A particle in an undecomino with one partition

· A B C ·
D E F G H
I J K · ·

A to K are unit squares. A wall of zero thickness stands between C and G. Bound the lowest eigenvalue λ of the continuum −∇² in the lettered region, with ψ = 0 on its walls. How much does λ rise when one square is removed?

Bounds, including those on each rise, are rounded outwards (lower ones down, upper ones up). Gaps and rises come from the printed bounds.

Enlarging the region lowers λ, so the enclosing 5×3 box gives λ ≥ π²(1/25 + 1/9) ≥ 1.491. Rounding it into a disc of the same area 11 also lowers it (Faber–Krahn), so λ ≥ 2.4048²π/11 ≥ 1.651. Along a wall-to-wall chord of length ℓ, the kinetic energy is at least π²/ℓ² per unit probability. Summed over the axis-parallel chords through a point, 1/ℓ² is 1/25 + 1/9 = 34/225 in E and F; 1/9 + 1/9 = 2/9 in A, B, J and K; 1/25 + 1/4 = 29/100 in D; 1/9 + 1/4 = 13/36 in I; 1/25 + 1 = 26/25 in G and H; 1/9 + 1 = 10/9 in C. So λ ≥ 34π²/225 ≥ 1.491.

The inscribed 2×3 rectangle ABEFJK gives λ ≤ 13π²/36 ≤ 3.565. A better trial state mixes the normalized ground states of three rectangles, each extended by zero: u₁ on ABEFJK (2×3, level 3.565), u₂ on DEFIJK (3×2, level 3.565) and u₃ on DEFGH (5×1, level 10.27). Where they overlap, (∫uᵢuⱼ, ∫∇uᵢ·∇uⱼ) is (0.656, 1.44) for u₁u₂; (0.528, 0.788) for u₁u₃; (0.439, 1.26) for u₂u₃. These are rounded to the safe side, and ψ = 10u₁ + 9u₂ + u₃ has ∫ψ² ≥ 318.542 and ∫|∇ψ|² ≤ 953.175, so λ ≤ 2.993.

Hersch's method gives each shared edge its own number p, and adds p∫ψ² over that edge to the energy on one side and −p∫ψ² on the other, which changes nothing in total. Each square then separates into intervals with these Robin coefficients at their ends (∞ at walls), and λ is at least the lowest square's level. The table gives each interval's two coefficients and its ground state, with rounded constants and coordinates measured within the square, and adds up the exact levels, each rounded down.

square | x ends: ground state | y ends: ground state | level ≥
A | (∞, 0.05): sin(1.60x) | (−1.06, ∞): sinh(0.427(1−y)) | 2.566 − 0.183 = 2.383
B | (−0.05, 2.76): sin(1.14(1−x) + 0.39) | (−0.61, ∞): sin(1.04(1−y)) | 1.291 + 1.082 = 2.373
C | (−2.76, ∞): sinh(2.74(1−x)) | (∞, ∞): sin(πy) | −7.491 + 9.869 = 2.378
D | (∞, −1.27): sinh(0.925x) | (0.41, ∞): sin(1.80(1−y)) | −0.856 + 3.223 = 2.367
E | (1.27, 0.17): cos(1.04x − 0.88) | (0.45, 1.06): cos(1.13y − 0.38) | 1.090 + 1.280 = 2.370
F | (−0.17, 2.73): sin(1.04(1−x) + 0.37) | (0.83, 0.61): cos(1.13y − 0.63) | 1.090 + 1.275 = 2.365
G | (−2.73, 2.76): sinh(2.73(1−x) + 2.6) | (∞, ∞): sin(πy) | −7.453 + 9.869 = 2.416
H | (−2.76, ∞): sinh(2.74(1−x)) | (∞, ∞): sin(πy) | −7.491 + 9.869 = 2.378
I | (∞, −0.72): sin(0.891x) | (∞, −0.41): sin(1.26y) | 0.794 + 1.575 = 2.369
J | (0.72, 0.28): cos(0.942x − 0.65) | (∞, −0.45): sin(1.22y) | 0.886 + 1.479 = 2.365
K | (−0.28, ∞): sin(1.37(1−x)) | (∞, −0.83): sin(0.702y) | 1.874 + 0.492 = 2.366

Hence λ ≥ 2.365, set by F and J. Subdividing tightens this. Each row below uses the optimal p on its grid for the lower bound, and Rayleigh–Ritz with piecewise biquadratic functions for the upper one. Graded parts grow as 1:3:5:… from both ends.

parts per side | numbers p | functions | lower | upper | gap/upper | time
1 | 13 | 27 | 2.369 | 2.596 | 8.7% | 6 ms
2 equal | 70 | 141 | 2.425 | 2.565 | 5.5% | 20 ms
4 equal | 316 | 633 | 2.478 | 2.551 | 2.9% | 40 ms
8 equal | 1336 | 2673 | 2.508 | 2.544 | 1.4% | 0.1 s
8 graded | 1336 | 2673 | 2.523 | 2.540 | 0.67% | 0.1 s
16 graded | 5488 | 10977 | 2.5336 | 2.5385 | 0.19% | 0.6 s

The certificate's 2.365 closes 80% of the gap between Faber–Krahn's 1.651 and the upper bound 2.5385.

Removing a square can only raise λ. The same method encloses the new level, here for seven of the squares, favouring the well-occupied ones, beside the (uncertified) probability that each held before. Rises are measured from [2.5336, 2.5385].

removed | probability | lower | upper | rise
A | 6.1% | 3.344 | 3.352 | 31% to 33%
C | 0.1% | 2.583 | 2.590 | 1.7% to 2.3%
E | 34% | 6.768 | 6.829 | 166% to 170%
F, which cuts off GH | 23% | 4.464 | 4.474 | 75% to 77%
I | 3.5% | 2.939 | 2.952 | 15% to 17%
J | 15% | 3.924 | 3.946 | 54% to 56%
K | 6.9% | 3.531 | 3.549 | 39% to 41%